A sum of squares for two coupled anharmonic coordinates

(a) A particle in two dimensions has H = −∇² + V with V = x⁴/2 + 4x²y² + 9y⁴ + 9x² − y² (ħ²/2m = 1). E₀ is its lowest energy. Enclose E₀ between a sum of squares and a Gaussian.
(b) As in (a), with V = 2x⁴ + 4x²y² + 9y⁴ + 9x² − y².
(c) As in (a), with V = 4x⁴ + 4x²y² + 9y⁴ + 9x² − y².

Bounds are rounded outwards (lower ones down, upper ones up). Gaps and percentages come from the rounded numbers as printed.

(a) For any real vector field W, H = ΣAᵢ†Aᵢ + U with Aᵢ = ∂ᵢ + Wᵢ and U = V + div W − |W|². So E₀ ≥ min U.

W = (5x/2, 5y/2) has div W = 5 and |W|² = 25x²/4 + 25y²/4, so
  U = x⁴/2 + 4x²y² + 9y⁴ + 11x²/4 − 29y²/4 + 5
    = (1/2)(x² + y² − 1/4)² + (17/2)(y² − 7/17)² + 3x²y² + 3x² + 1919/544
and E₀ ≥ 1919/544 > 3.52.

W = (16x/5, 11y/5) has div W = 27/5 and |W|² = 256x²/25 + 121y²/25, so
  U = x⁴/2 + 4x²y² + 9y⁴ − 31x²/25 − 146y²/25 + 27/5
    = (1/2)(x² + 4y² − 31/25)² + (y² − 11/25)² + 5547/1250
and E₀ ≥ 5547/1250 > 4.43.

Upper bound. Let ψ² be Gaussian with variances (α, β) and mean 0, so that its kinetic energy is 1/(4α) + 1/(4β). Here ⟨V⟩ = 3α²/2 + 4αβ + 27β² + 9α − β. With α = 1/6 and β = 1/6, E₀ ≤ (3/2 + 3/2) + (1/24 + 1/9 + 3/4 + 3/2 − 1/6) = 377/72 < 5.24.

So 4.43 ≤ E₀ ≤ 5.24, a gap of 16% of the zero-point energy (5.21). Numerically (uncertified) E₀ ≈ 5.181. On the same scale the lower bounds 3.52 and 4.43 miss it by 32% and 14%, and the upper by 1.1%.

(b) W = (5x/2, 5y/2) has div W = 5 and |W|² = 25x²/4 + 25y²/4, so
  U = 2x⁴ + 4x²y² + 9y⁴ + 11x²/4 − 29y²/4 + 5
    = 2(x² + 3y²/4 − 5/16)² + (63/8)(y² − 101/252)² + x²y² + 4x² + 223/63
and E₀ ≥ 223/63 > 3.539.

W = (10x/3, 2y) has div W = 16/3 and |W|² = 100x²/9 + 4y², so
  U = 2x⁴ + 4x²y² + 9y⁴ − 19x²/9 − 5y² + 16/3
    = 2(x² + y² − 19/36)² + 7(y² − 13/63)² + 2257/504
and E₀ ≥ 2257/504 > 4.478.

Upper bound. Here ⟨V⟩ = 6α² + 4αβ + 27β² + 9α − β. With α = 1/6 and β = 1/6, E₀ ≤ (3/2 + 3/2) + (1/6 + 1/9 + 3/4 + 3/2 − 1/6) = 193/36 < 5.362.

So 4.478 ≤ E₀ ≤ 5.362, a gap of 17% of the zero-point energy (5.31). Numerically (uncertified) E₀ ≈ 5.2838. On the same scale the lower bounds 3.539 and 4.478 miss it by 33% and 15%, and the upper by 1.5%.

(c) W = (5x/2, 5y/2) has div W = 5 and |W|² = 25x²/4 + 25y²/4, so
  U = 4x⁴ + 4x²y² + 9y⁴ + 11x²/4 − 29y²/4 + 5
    = 4(x² + y²/8 − 1/32)² + (143/16)(y² − 21/52)² + 3x²y² + 3x² + 46/13
and E₀ ≥ 46/13 > 3.53.

W = (7x/2, 2y) has div W = 11/2 and |W|² = 49x²/4 + 4y², so
  U = 4x⁴ + 4x²y² + 9y⁴ − 13x²/4 − 5y² + 11/2
    = 4(x² + y²/2 − 13/32)² + 8(y² − 27/128)² + 9183/2048
and E₀ ≥ 9183/2048 > 4.48.

Upper bound. Here ⟨V⟩ = 12α² + 4αβ + 27β² + 9α − β. With α = 1/8 and β = 1/6, E₀ ≤ (2 + 3/2) + (3/16 + 1/12 + 3/4 + 9/8 − 1/6) = 263/48 < 5.48.

So 4.48 ≤ E₀ ≤ 5.48, a gap of 18% of the zero-point energy (5.43). Numerically (uncertified) E₀ ≈ 5.404. On the same scale the lower bounds 3.53 and 4.48 miss it by 35% and 17%, and the upper by 1.4%.